A lower bound worked in full for cyanogen iodide (ICN), (4e, 4o)

The model geometry is linear, with these bond lengths in Å: C–I 2.00; C–N 1.16. H is the Coulomb Hamiltonian of 4 electrons in the 4 natural orbitals of a ¹A₁ CASSCF/def2-SVP (core potential on I) solution, with 17 inner orbitals (10 a₁, 1 a₂, 3 b₁, 3 b₂) kept full.

Orbitals (C2v labels; main atomic weights):
1 (b₁), 2 (b₂): π(C–N); N 2p 52%, C 2p 47%
3 (b₁), 4 (b₂): π*(C–N); C 2p 50%, N 2p 47%

With E_pq = Σ_σ a†_pσ a_qσ, and leaving out the constant energy of the nuclei and inner orbitals, H = Σ h_pq E_pq + ½ Σ (pq|rs)(E_pq E_rs − δ_qr E_ps). The integrals below, rounded to whole millihartrees (mEh), define this finite model, whose lower bounds say nothing about the continuum. Those not related to them by permutation symmetry are zero.
h₁₁ = −1980, h₂₂ = −1980, h₃₃ = −1595, h₄₄ = −1595, h₁₃ = 122, h₂₄ = 122
(11|11) = 530, (22|22) = 530, (33|33) = 576, (44|44) = 576, (11|22) = 488, (11|33) = 538, (11|44) = 499, (22|33) = 499, (22|44) = 538, (33|44) = 530
(12|12) = 21, (13|13) = 162, (14|14) = 16, (23|23) = 16, (24|24) = 162, (34|34) = 23
(11|13) = −45, (11|24) = −40, (12|14) = −2, (12|23) = −2, (12|34) = 20, (13|22) = −40, (13|24) = 131, (13|33) = −44, (13|44) = −39, (14|23) = 16, (14|34) = −2, (22|24) = −45, (23|34) = −2, (24|33) = −39, (24|44) = −44

Enclose its lowest singlet energy E by a trial state and a certificate short enough to check.

Energy bounds are rounded outwards (lower ones down, upper ones up), and floors on eigenvalues and the certificate's constant are rounded down. Gaps come from the printed energies.

The determinant Φ with occupations |2200⟩ has E₀ = 2h₁₁ + 2h₂₂ + (11|11) + (22|22) + 4(11|22) − 2(12|12) = −4950. These orthogonal functions have its spin:
E₃₁E₄₂Φ, with squared norm 4 and coupling to Φ 4(13|24) − 2(14|23) = 492
E₃₁²Φ/2, with coupling to Φ (13|13) = 162, lies −2h₁₁ + 2h₃₃ − (11|11) + (33|33) − 4(11|22) + 4(22|33) + 2(12|12) − 2(23|23) = 870 above it
E₄₂²Φ/2, with coupling to Φ (24|24) = 162
E₃₁²E₄₂²Φ/4, with coupling to Φ 0
On Φ and these, H − E₀ has the lower triangle [0; 492, 4712; 162, 484, 870; 162, 484, 0, 870; 0, 492, 162, 162, 1796]. The coefficients 1, −0.08, −0.14, −0.14, 0.04 give E ≤ −4950 − 87.4/1.0664 ≤ −5031.95. Full CI, which is numerically exact, gives E ≤ −5034.607, so the correlation energy E₀ − E is 84.607 mEh.

On 4 electrons, H is a sum over pairs of K = (h + h′)/3 + v, where h and h′ act on the pair's two electrons and v is their repulsion. A singlet has on average 3 singlet and 3 triplet pairs. Each costs at least K's lowest eigenvalue for its spin (the D condition). The normalized pair 11 has 2×(−1980)/3 + 530 = −790.0, and 12 has (−1980 − 1980)/3 + 488 ± 21. Here are K's blocks, as rounded lower triangles, each with a floor on its eigenvalues that was proved by exact elimination.
Singlet 11, 13, 22, 24, 33, 44: [−790.0; −6.1, −491.7; 21.0, −2.8, −790.0; −2.8, 36.0, −6.1, −491.7; 162.0, −4.7, 16.0, −2.8, −487.3; 16.0, −2.8, 162.0, −4.7, 23.0, −487.3] ≥ −870.3
Singlet 12, 14, 23, 34: [−811.0; −1.3, −676.7; −1.3, 151.0, −676.7; 147.0, −0.3, −0.3, −510.3] ≥ −871.0
Triplet 12, 14, 23, 34: [−853.0; 2.7, −708.7; −2.7, −111.0, −708.7; 115.0, 3.7, −3.7, −556.3] ≥ −892.4
Triplet 13, 24: [−815.7; 4.0, −815.7] ≥ −819.7
So E ≥ −3×871.0 − 3×892.4 = −5290.2, a gap of 302% of the correlation energy.

Holes give the Q condition. The full shell has the Fock elements F₁₁ = −1980 + 530 + 2×488 − 21 + 2×538 − 162 + 2×499 − 16 = 1401, F₂₂ = −1980 + 530 + 2×488 − 21 + 2×499 − 16 + 2×538 − 162 = 1401, F₃₃ = −1595 + 576 + 2×538 − 162 + 2×499 − 16 + 2×530 − 23 = 1914, F₄₄ = −1595 + 576 + 2×499 − 16 + 2×538 − 162 + 2×530 − 23 = 1914, F₁₃ = −121 and F₂₄ = −121, and the energy tr(h + F) = −520. Its 4 holes have −F for h and the same repulsion, and form 3 singlet and 3 triplet pairs.
Singlet 11, 13, 22, 24, 33, 44: [−404.0; −6.6, −405.0; 21.0, −2.8, −404.0; −2.8, 36.0, −6.6, −405.0; 162.0, −5.2, 16.0, −2.8, −700.0; 16.0, −2.8, 162.0, −5.2, 23.0, −700.0] ≥ −782.7
Singlet 12, 14, 23, 34: [−425.0; −1.7, −590.0; −1.7, 151.0, −590.0; 147.0, −0.7, −0.7, −723.0] ≥ −783.4
Triplet 12, 14, 23, 34: [−467.0; 2.3, −622.0; −2.3, −111.0, −622.0; 115.0, 3.3, −3.3, −769.0] ≥ −807.9
Triplet 13, 24: [−729.0; 4.0, −729.0] ≥ −733.0
So E ≥ −520 − 3×783.4 − 3×807.9 = −5293.9, a gap of 306%.

Subtracting squares first does better. Let γ_pq = ⟨E_pq⟩ and Γ_pq,rs = Σ_στ ⟨a†_pσ a†_qτ a_sτ a_rσ⟩ = Γ_qp,sr = Γ_rs,pq in a real state, so that ⟨H⟩ = Σ h_pq γ_pq + ½ Σ (pr|qs) Γ_pq,rs. ‖B‖² is ⟨B†B⟩ summed over any spin components, P†_pq = a†_p↑a†_q↓ + a†_q↑a†_p↓ (one term if p = q), and σ_pq = a†_p σ a_q with Pauli's matrices.
s₁ = ‖E₂₄ + 0.98E₁₃ + 0.31E₃₁ + 0.3E₄₂‖² = 0.0961γ₁₁ + 0.09γ₂₂ + 0.9604γ₃₃ + γ₄₄ + 1.0565Γ₁₃,₃₁ + 1.09Γ₂₄,₄₂ + 0.6076Γ₁₁,₃₃ + 1.208Γ₁₂,₃₄ + 2.146Γ₁₄,₃₂ + 0.6Γ₂₂,₄₄
s₂ = ‖E₂₃ − 0.09E₂₁‖² = 0.0081γ₁₁ + γ₃₃ − 0.18γ₁₃ + 0.0081Γ₁₂,₂₁ + Γ₂₃,₃₂ − 0.18Γ₁₂,₂₃
s₃ = ‖P†₁₁ + 0.19P†₂₂ + 0.16P†₃₃ + 0.08P†₄₄‖² = 1.0681 − γ₁₁ − 0.0361γ₂₂ − 0.0256γ₃₃ − 0.0064γ₄₄ + 0.5Γ₁₁,₁₁ + 0.01805Γ₂₂,₂₂ + 0.0128Γ₃₃,₃₃ + 0.0032Γ₄₄,₄₄ + 0.19Γ₁₁,₂₂ + 0.16Γ₁₁,₃₃ + 0.08Γ₁₁,₄₄ + 0.0304Γ₂₂,₃₃ + 0.0152Γ₂₂,₄₄ + 0.0128Γ₃₃,₄₄
s₄ = ‖E₁₂ + 0.99E₃₄ − 0.23E₁₄‖² = γ₂₂ + 1.033γ₄₄ − 0.46γ₂₄ + Γ₁₂,₂₁ + 0.0529Γ₁₄,₄₁ + 0.9801Γ₃₄,₄₃ − 0.46Γ₁₂,₄₁ + 1.98Γ₁₄,₂₃ − 0.4554Γ₁₄,₄₃
s₅ = ‖P†₂₂ − 0.21P†₁₁ + 0.13P†₄₄ + 0.03P†₃₃‖² = 1.0619 − 0.0441γ₁₁ − γ₂₂ − 0.0009γ₃₃ − 0.0169γ₄₄ + 0.02205Γ₁₁,₁₁ + 0.5Γ₂₂,₂₂ + 0.00045Γ₃₃,₃₃ + 0.00845Γ₄₄,₄₄ − 0.21Γ₁₁,₂₂ − 0.0063Γ₁₁,₃₃ − 0.0273Γ₁₁,₄₄ + 0.03Γ₂₂,₃₃ + 0.13Γ₂₂,₄₄ + 0.0039Γ₃₃,₄₄
s₆ = ‖E₁₃ − 0.98E₂₄ + 0.04E₄₂ − 0.04E₃₁‖² = 0.0016γ₁₁ + 0.0016γ₂₂ + γ₃₃ + 0.9604γ₄₄ + 1.0016Γ₁₃,₃₁ + 0.962Γ₂₄,₄₂ − 0.08Γ₁₁,₃₃ + 0.1584Γ₁₂,₃₄ − 1.9632Γ₁₄,₃₂ − 0.0784Γ₂₂,₄₄
s₇ = ‖σ₂₄ + 0.43σ₁₃ − 0.16σ₄₂ − 0.1σ₃₁‖² = 0.03γ₁₁ + 0.0768γ₂₂ + 0.5547γ₃₃ + 3γ₄₄ − 0.3898Γ₁₃,₁₃ − 0.1949Γ₁₃,₃₁ − 2.0512Γ₂₄,₂₄ − 1.0256Γ₂₄,₄₂ + 0.258Γ₁₁,₃₃ + 0.3376Γ₁₂,₃₄ + 0.6752Γ₁₂,₄₃ − 1.784Γ₁₄,₂₃ − 0.892Γ₁₄,₃₂ + 0.96Γ₂₂,₄₄
s₈ = ‖E₁₄ + 0.18E₁₂ + 0.05E₃₄‖² = 0.0324γ₂₂ + 1.0025γ₄₄ + 0.36γ₂₄ + 0.0324Γ₁₂,₂₁ + Γ₁₄,₄₁ + 0.0025Γ₃₄,₄₃ + 0.36Γ₁₂,₄₁ + 0.018Γ₁₄,₂₃ + 0.1Γ₁₄,₄₃

In ⟨H⟩ − 189s₁ − 40s₂ − 115s₃ − 47.1s₄ − 17s₅ − 60s₆ − 38s₇ − 36.1s₈, these coefficients change:
constant: −1.0681×115 − 1.0619×17 ≥ −140.89
γ₁₁: −1980 − 0.0961×189 − 0.0081×40 + 115 + 0.0441×17 − 0.0016×60 − 0.03×38 ≈ −1883.97
γ₂₂: −1980 − 0.09×189 + 0.0361×115 − 47.1 + 17 − 0.0016×60 − 0.0768×38 − 0.0324×36.1 ≈ −2027.14
γ₃₃: −1595 − 0.9604×189 − 40 + 0.0256×115 + 0.0009×17 − 60 − 0.5547×38 ≈ −1894.63
γ₄₄: −1595 − 189 + 0.0064×115 − 1.033×47.1 + 0.0169×17 − 0.9604×60 − 3×38 − 1.0025×36.1 ≈ −2039.45
γ₁₃: 244 + 0.18×40 = 251.2
γ₂₄: 244 + 0.46×47.1 − 0.36×36.1 = 252.67
Γ₁₁,₁₁: 265 − 0.5×115 − 0.02205×17 ≈ 207.13
Γ₁₂,₂₁: 21 − 0.0081×40 − 47.1 − 0.0324×36.1 ≈ −27.59
Γ₁₃,₁₃: 538 + 0.3898×38 ≈ 552.81
Γ₁₃,₃₁: 162 − 1.0565×189 − 1.0016×60 + 0.1949×38 ≈ −90.37
Γ₁₄,₄₁: 16 − 0.0529×47.1 − 36.1 ≈ −22.59
Γ₂₂,₂₂: 265 − 0.01805×115 − 0.5×17 ≈ 254.42
Γ₂₃,₃₂: 16 − 40 = −24
Γ₂₄,₂₄: 538 + 2.0512×38 ≈ 615.95
Γ₂₄,₄₂: 162 − 1.09×189 − 0.962×60 + 1.0256×38 ≈ −62.76
Γ₃₃,₃₃: 288 − 0.0128×115 − 0.00045×17 ≈ 286.52
Γ₃₄,₄₃: 23 − 0.9801×47.1 − 0.0025×36.1 ≈ −23.25
Γ₄₄,₄₄: 288 − 0.0032×115 − 0.00845×17 ≈ 287.49
Γ₁₁,₂₂: 21 − 0.19×115 + 0.21×17 = 2.72
Γ₁₁,₃₃: 162 − 0.6076×189 − 0.16×115 + 0.0063×17 + 0.08×60 − 0.258×38 ≈ 23.87
Γ₁₁,₄₄: 16 − 0.08×115 + 0.0273×17 ≈ 7.26
Γ₁₂,₂₃: −4 + 0.18×40 = 3.2
Γ₁₂,₃₄: 262 − 1.208×189 − 0.1584×60 − 0.3376×38 ≈ 11.36
Γ₁₂,₄₁: −4 + 0.46×47.1 − 0.36×36.1 = 4.67
Γ₁₂,₄₃: 32 − 0.6752×38 ≈ 6.34
Γ₁₄,₂₃: 40 − 1.98×47.1 + 1.784×38 − 0.018×36.1 ≈ 13.88
Γ₁₄,₃₂: 262 − 2.146×189 + 1.9632×60 + 0.892×38 ≈ 8.09
Γ₁₄,₄₃: −4 + 0.4554×47.1 − 0.1×36.1 ≈ 13.84
Γ₂₂,₃₃: 16 − 0.0304×115 − 0.03×17 ≈ 11.99
Γ₂₂,₄₄: 162 − 0.6×189 − 0.0152×115 − 0.13×17 + 0.0784×60 − 0.96×38 ≈ 12.87
Γ₃₃,₄₄: 23 − 0.0128×115 − 0.0039×17 ≈ 21.46
Sharing each, unrounded, among its equal moments gives new integrals, and a new K.
Singlet 11, 13, 22, 24, 33, 44: [−841.73; −4.43, −797.09; 2.72, −2.83, −842.58; −2.83, 36.00, −4.08, −802.34; 23.87, −3.02, 11.99, −2.83, −690.05; 7.26, −2.83, 12.87, −2.67, 21.46, −784.65] ≥ −845.98
Singlet 12, 14, 23, 34: [−843.30; 4.45, −831.40; 3.47, 10.99, −832.26; 8.85, 9.79, 1.11, −804.61] ≥ −845.97
Triplet 12, 14, 23, 34: [−788.11; −0.22, −786.21; −0.27, 2.90, −784.26; 2.51, −4.05, −5.11, −758.11] ≥ −788.33
Triplet 13, 24: [−616.36; 4.00, −676.83] ≥ −677.10
So E ≥ −140.89 − 3×845.98 − 3×788.33 = −5043.82, a gap of 11%, and with the short trial state −5043.82 ≤ E ≤ −5031.95.

What each square buys, with the weights optimized afresh each time:
square | E ≥ with those up to it | E ≥ with all but it
s₁ | −5085.4 | −5272
s₂ | −5083.3 | −5052.3
s₃ | −5081.1 | −5081.2
s₄ | −5055.2 | −5080.0
s₅ | −5052.7 | −5051.9
s₆ | −5051.1 | −5051.3
s₇ | −5050.0 | −5050.9
s₈ | −5043.6 | −5050.0

A semidefinite program over all squares of aa, a†a† and a†a (DQG) certifies −5037.43 (a gap of 3.3%, in 0.03 s). Adding T1 and T2′, the sums of two squares of cubic operators whose three-electron terms cancel, gives −5035.451 (a gap of 1.0%, in 0.07 s).